Delsarte–Yudin and Cohn–Woo three-point bounds for 42 particles on the sphere S⁷ with the Yukawa repulsion exp(−1.2r)/r

N = 42 classical particles lie on the unit sphere in ℝ⁸, and r is the chord between two. The energy E sums exp(−1.2r)/r over all 861 pairs, and E₀ is its minimum.

Bounds are rounded outwards (lower ones down, upper ones up). The percentages that pairs and triples leave or close come from the printed bounds.

Write exp(−1.2r)/r as f(t), with t = x·y = 1 − r²/2. The zonal polynomials of S⁷ are P₁ = t, P₂ = (8t² − 1)/7, P₃ = (10t³ − 3t)/7, P₄ = (40t⁴ − 20t² + 1)/21, … By the addition theorem, each structure factor S_k = 1 + (1/21) Σ_pairs P_k(t) is a sum of squares. For h = Σ c_k P_k,
E = 882 c₀ − 21 h(1) + Σ_pairs (f − h) + 21 Σ_(k≥1) c_k S_k,
so E₀ ≥ 882 c₀ − 21 h(1) if h ≤ f and c₁, c₂, … ≥ 0.

Where should h touch f? The uniform moments are ⟨t^j⟩ = 0, 1/8, 0, 3/80, … If S₁ to S_m vanished, a particle's 41 partners would have Σ t^j = 42⟨t^j⟩ − 1 = −1, 17/4, −1, 23/40, … up to j = m. Rule m, the Gauss or Radau quadrature for these sums, puts w partners at each root t of a polynomial. As f's derivatives are nonnegative, its Hermite interpolant there is an h ≤ f. Each has c_k ≥ 0, and proves E₀ ≥ 21 Σ w f. The last column is the rule's own 1 + Σ w P_(m+1)(t), which no real configuration can make negative. All entries are calculated from the unrounded t and w.
m | polynomial | t (w) | f(t) | lower bound | S_(m+1)
1 | 41t + 1 | −0.024 (41) | 0.1254 | 107.9 | −4.8
2 | (t + 1)(160t − 13) | −1 (4.01), 0.081 (36.99) | 0.04536, 0.1450 | 116.48 | −4.3
3 | 132t² + 28t − 13 | −0.437 (15.45), 0.225 (25.55) | 0.07711, 0.1804 | 121.799 | 0.11
At m = 4 the rule needs w = −0.12 at t = −1. Rule 3 has S₅ = 2.0, S₆ = 1.6, S₇ = 0.34, S₈ = 0.79, S₉ = 1.3, and nothing negative up to k = 16, so by duality those degrees add nothing.

For an explicit h of degree 3, round the nodes to −0.4, −0.4, 0.2, 0.2 (doubled where h is tangent). Calculated unrounded and shown to 6 decimals, f's divided differences are
order 0: 0.080235, 0.080235, 0.173272, 0.173272
order 1: 0.086195, 0.155061, 0.272675
order 2: 0.114776, 0.196023
order 3: 0.135411
h = 0.080235 + 0.086195(t + 0.4) + 0.114776(t + 0.4)² + 0.135411(t + 0.4)²(t − 0.2)
= 0.128744 + 0.178016t + 0.196023t² + 0.135411t³
= 0.153247 + 0.218639 P₁ + 0.17152 P₂ + 0.094788 P₃.
Here f − h = (t + 0.4)²(t − 0.2)² f⁽⁴⁾(ξ)/24 ≥ 0, h(1) = 0.63819 and E₀ ≥ 121.76.

Could real particles follow rule 3? Call its shells A, B. The polynomials ℓ_a = Σ ℓ_ak P_k that are 1 on shell a and 0 on the others are 0.3399 − 1.5094 P₁, 0.6601 + 1.5094 P₁. Sums of their products would be uniform averages, so a pair in shell c, at t, would carry 42 Σ ℓ_ak ℓ_bk P_k(t)/n_k − ℓ_a(1)δ_bc − ℓ_b(1)δ_ac triangles with the other sides a and b, where n_k = 1, 8 counts harmonics. The table uses the unrounded t and ℓ.
ab on c | Gram determinant | count
AA on A | 0.259 | 1.961
AB on A | 0.653 | 12.485
BB on A | 0.663 | 13.069
AA on B | 0.653 | 7.546
AB on B | 0.663 | 7.9
BB on B | 0.871 | 16.655
The counts aren't all integers. About one particle, each of its B partners would see others at azimuthal cosines −0.514 (×7.9), 0.184 (×16.655), so (from the unrounded values) their structure factors on S⁶ would start 0, 0, 0.05, 0.73, 2.08, 1.07.

For three distinct particles x, y, z let u = x·y, v = x·z, p = y·z − uv and q = (1 − u²)(1 − v²). The zonal polynomials of the azimuths about x become Q₀ = 1, Q₁ = p, Q₂ = (7p² − q)/6, Q₃ = (3p³ − pq)/2, Q₄ = (33p⁴ − 18p²q + q²)/16, Q₅ = (143p⁵ − 110p³q + 15pq²)/48, … Averaged over triples, M_k[i, j] = 40⟨u^i v^j Q_k⟩ + ⟨u^(i+j) (1 − u²)^k⟩ is positive semidefinite, by the same addition theorem, and the Gram determinant requires q ≥ p². A semidefinite program adds this up to total degree D, and interval arithmetic verifies its bound.
D | moments | nearest shells t (w) with w > 0.06, uncertified | lower bound | seconds
6 | 22 | −0.44 (15.4), 0.23 (25.6) | no gain | 0.2
8 | 40 | −0.44 (15.4), 0.23 (25.6) | no gain | 0.2
10 | 66 | −0.44 (15.4), 0.23 (25.6) | no gain | 0.5
12 | 101 | −0.44 (15.4), 0.23 (25.6) | no gain | 1.2

The best of 1000 numerical descents has, numerically, 11 kinds of site, with t from −0.54 to 0.335. Its verified energy gives 121.799 ≤ E₀ ≤ 122.061. Random positions average 139.72, so the correlation energy (the amount that the upper bound saves) is 17.66. Pairs alone leave 1.5% of the correlation energy. Triples close 0% of that at D = 6, 0% at D = 8, 0% at D = 10 and 0% at D = 12, leaving 1.5%.